Forces and potentials from energy bounds for ¹A₁, ³A₁ and ³B₂ in He₄⁶⁺ (triangle with a long tail, R = 1.25 bohr)

Two electrons move in the continuum around fixed nuclei: He(1), He(2) and He(3) form an equilateral triangle of side R, and He(4) is a distance 2R beyond He(3), on the line from the triangle's centre, where R = 1.25. In atomic units Ĥ = h₁ + h₂ + 1/r₁₂, with h = −∇²/2 − 2/r_He(1) − 2/r_He(2) − 2/r_He(3) − 2/r_He(4). Energies omit the nuclear repulsion, 3·4/1.25 + 4/2.5 + 2·4/3.637 ≈ 13.400. The point group is C2v, with He(1) at (0, 0.63, −1.17), He(2) at (0, −0.63, −1.17), He(3) at (0, 0, −0.08) and He(4) at (0, 0, 2.42). In each of the sectors ¹A₁ (totally symmetric), ³A₁ and ³B₂ (transforming like y), the levels are E₀ ≤ E₁ ≤ …, with each multiplet counted once. What does an enclosure of E₀ prove about the exact state?

Bounds are rounded outwards (lower ones and ρ down, upper ones up), and the factor 2λ + 2c − s is rounded up. Relative widths come from the printed numbers.

Certified lower bounds on the levels of h include −6.601 (1a₁), −5.001 (2a₁), −4.855 (1b₂), −3.947 (3a₁), −3.058 (4a₁) and −2.919 (2b₂). Their sums bound the levels of Ĥ, as the repulsion is positive. Bazley's projection, 1/r₁₂ ≥ (Q r₁₂ Q)⁻¹ with Q spanned by the pairs of 27 orbitals, restores part of it:

sector | some low configurations without repulsion | Bazley's E₀ ≥ | Bazley's E₁ ≥
¹A₁ | (1a₁)² −13.202, 1a₁ 2a₁ −11.602, 1a₁ 3a₁ −10.548 | −12.146 | −10.519
³A₁ | 1a₁ 2a₁ −11.602, 1a₁ 3a₁ −10.548, 1a₁ 4a₁ −9.659 | −10.869 | −10.204
³B₂ | 1a₁ 1b₂ −11.456, 2a₁ 1b₂ −9.856, 1a₁ 2b₂ −9.520 | −10.714 | −9.151

A normalized ψ of K correlated Gaussians has λ = ⟨Ĥ⟩ and r = (Ĥ − λ)ψ. Even with half its kinetic energy, h is certified to stay above −9.4. So with T the electrons' kinetic energy and any s > 0, Ĥ + c ≥ (T + s)/2 for c = 18.8 + s/2. Given ρ ≤ E₁ and μ ≥ ⟨r|(Ĥ + c)⁻¹|r⟩, the weighted Temple inequality bounds λ − E₀ by ε = μ(ρ + c)/(ρ − λ). Where Bazley's bound on E₀ is closer, ε is the distance to that. The part χ of ψ orthogonal to the exact state lies above ρ and has ⟨χ|Ĥ − E₀|χ⟩ ≤ ε, so ‖χ‖² ≤ b = ε/(ρ − λ) and ⟨χ|T|χ⟩ ≤ τ = 2ε + (2λ + 2c − s)b. By hydrogen's inequality ⟨χ|1/r|χ⟩ ≤ ‖χ‖‖∇χ‖, its 1/r₁₂ is at most √(bτ), and its Σ1/r over both electrons twice that. For an operator A ≥ 0, √⟨A⟩ obeys the triangle inequality, so the exact mean lies between the two values (√⟨ψ|A|ψ⟩ ± √⟨χ|A|χ⟩)², once the larger is divided by 1 − b. Each step is rounded outwards, with μ covering the rounding of λ, and each ± has one more unit in its last digit for the rounding of the root before it.

¹A₁ has ρ = −10.519, s = 5 and c = 21.3. Some smaller bases give:

K | λ | μ | ε | b | τ | √(T in ψ) ± √τ | exact T
32 | −12.0957 | 0.00293 | 0.0201 | 0.0128 | 0.212 | 1.994 ± 0.462 | [2.3, 6.2]
64 | −12.09690 | 0.000406 | 0.00278 | 0.00177 | 0.0293 | 1.994 ± 0.173 | [3.3, 4.8]
128 | −12.097064 | 5.17×10⁻⁵ | 0.000354 | 0.000225 | 0.00373 | 1.9941 ± 0.0612 | [3.73, 4.23]

At K = 256 (74 s), λ = −12.0970810 and μ = 6.86×10⁻⁶. Rounding up, ε = 0.0000469, b = 0.0000469/1.5780810 = 2.98×10⁻⁵, τ = 2·0.0000469 + 13.41·2.98×10⁻⁵ = 0.000494 and √(bτ) = 0.000122.

A | mean in ψ | its root ± √(bound in χ) | exact mean | relative width
T | 3.97633 | 1.9941 ± 0.0224 | [3.88, 4.07] | 4.8%
1/r₁₂ | 1.02377 | 1.0118 ± 0.0112 | [1.001, 1.047] | 4.5%
Σ1/r_He(1) | 2.55607 | 1.5988 ± 0.0158 | [2.50, 2.61] | 4.3%
Σ1/r_He(3) | 2.79499 | 1.6718 ± 0.0158 | [2.74, 2.85] | 3.9%
Σ1/r_He(4) | 0.64147 | 0.8009 ± 0.0158 | [0.616, 0.668] | 8.1%

³A₁ has ρ = −10.204, s = 5 and c = 21.3. Some smaller bases give:

K | λ | μ | ε | b | τ | √(T in ψ) ± √τ | exact T
32 | −10.8501 | 0.00527 | 0.0189 | 0.0293 | 0.504 | 2.268 ± 0.711 | [2.4, 9.2]
64 | −10.8523 | 0.000820 | 0.0141 | 0.0218 | 0.375 | 2.267 ± 0.614 | [2.7, 8.5]
128 | −10.85262 | 0.000112 | 0.00192 | 0.00297 | 0.0511 | 2.267 ± 0.228 | [4.1, 6.3]

At K = 256 (79 s), λ = −10.852660 and μ = 1.27×10⁻⁵. Rounding up, ε = 0.000218, b = 0.000218/0.648660 = 0.000337, τ = 2·0.000218 + 15.90·0.000337 = 0.00580 and √(bτ) = 0.00140.

A | mean in ψ | its root ± √(bound in χ) | exact mean | relative width
T | 5.14066 | 2.2673 ± 0.0763 | [4.80, 5.50] | 14%
1/r₁₂ | 0.72373 | 0.8507 ± 0.0376 | [0.66, 0.79] | 18%
Σ1/r_He(1) | 2.31675 | 1.5221 ± 0.0531 | [2.15, 2.49] | 15%
Σ1/r_He(3) | 3.02407 | 1.7390 ± 0.0531 | [2.84, 3.22] | 13%
Σ1/r_He(4) | 0.70095 | 0.8372 ± 0.0531 | [0.61, 0.80] | 27%

³B₂ has ρ = −9.151, s = 5 and c = 21.3. Some smaller bases give:

K | λ | μ | ε | b | τ | √(T in ψ) ± √τ | exact T
32 | −10.6963 | 0.00237 | 0.0177 | 0.0115 | 0.222 | 2.285 ± 0.473 | [3.2, 7.7]
64 | −10.69732 | 0.000345 | 0.00272 | 0.00176 | 0.0340 | 2.285 ± 0.186 | [4.4, 6.2]
128 | −10.697453 | 4.38×10⁻⁵ | 0.000345 | 0.000224 | 0.00433 | 2.2851 ± 0.0660 | [4.92, 5.53]

At K = 256 (84 s), λ = −10.6974681 and μ = 5.77×10⁻⁶. Rounding up, ε = 0.0000454, b = 0.0000454/1.5464681 = 2.94×10⁻⁵, τ = 2·0.0000454 + 16.21·2.94×10⁻⁵ = 0.000568 and √(bτ) = 0.000130.

A | mean in ψ | its root ± √(bound in χ) | exact mean | relative width
T | 5.22171 | 2.2851 ± 0.0240 | [5.11, 5.34] | 4.4%
1/r₁₂ | 0.73585 | 0.8578 ± 0.0116 | [0.716, 0.756] | 5.4%
Σ1/r_He(1) | 2.75031 | 1.6584 ± 0.0163 | [2.69, 2.81] | 4.4%
Σ1/r_He(3) | 2.22127 | 1.4904 ± 0.0163 | [2.172, 2.271] | 4.5%
Σ1/r_He(4) | 0.60562 | 0.7782 ± 0.0163 | [0.580, 0.632] | 8.6%

The total energy E is E₀ ∈ [λ − ε, λ] plus the centres' own [13.3998, 13.3999]. The virial theorem gives the force on a uniform stretch, −R dE/dR = E + ⟨T⟩:

state | E | E + ⟨T⟩ | dE/dR | the frame tends to
¹A₁ | [1.3026, 1.3029] | [5.1826, 5.3729] | [−4.30, −4.14] | expand
³A₁ | [2.5469, 2.5473] | [7.3469, 8.0473] | [−6.44, −5.87] | expand
³B₂ | [2.7022, 2.7025] | [7.8122, 8.0425] | [−6.44, −6.24] | expand

The exact means are ordered (with overlapping ones in braces) as follows.
T: ¹A₁ < {³A₁, ³B₂}
1/r₁₂: {³A₁, ³B₂} < ¹A₁
Σ1/r_He(1): ³A₁ < ¹A₁ < ³B₂
Σ1/r_He(3): ³B₂ < {¹A₁, ³A₁}
Σ1/r_He(4): {³B₂, ³A₁, ¹A₁}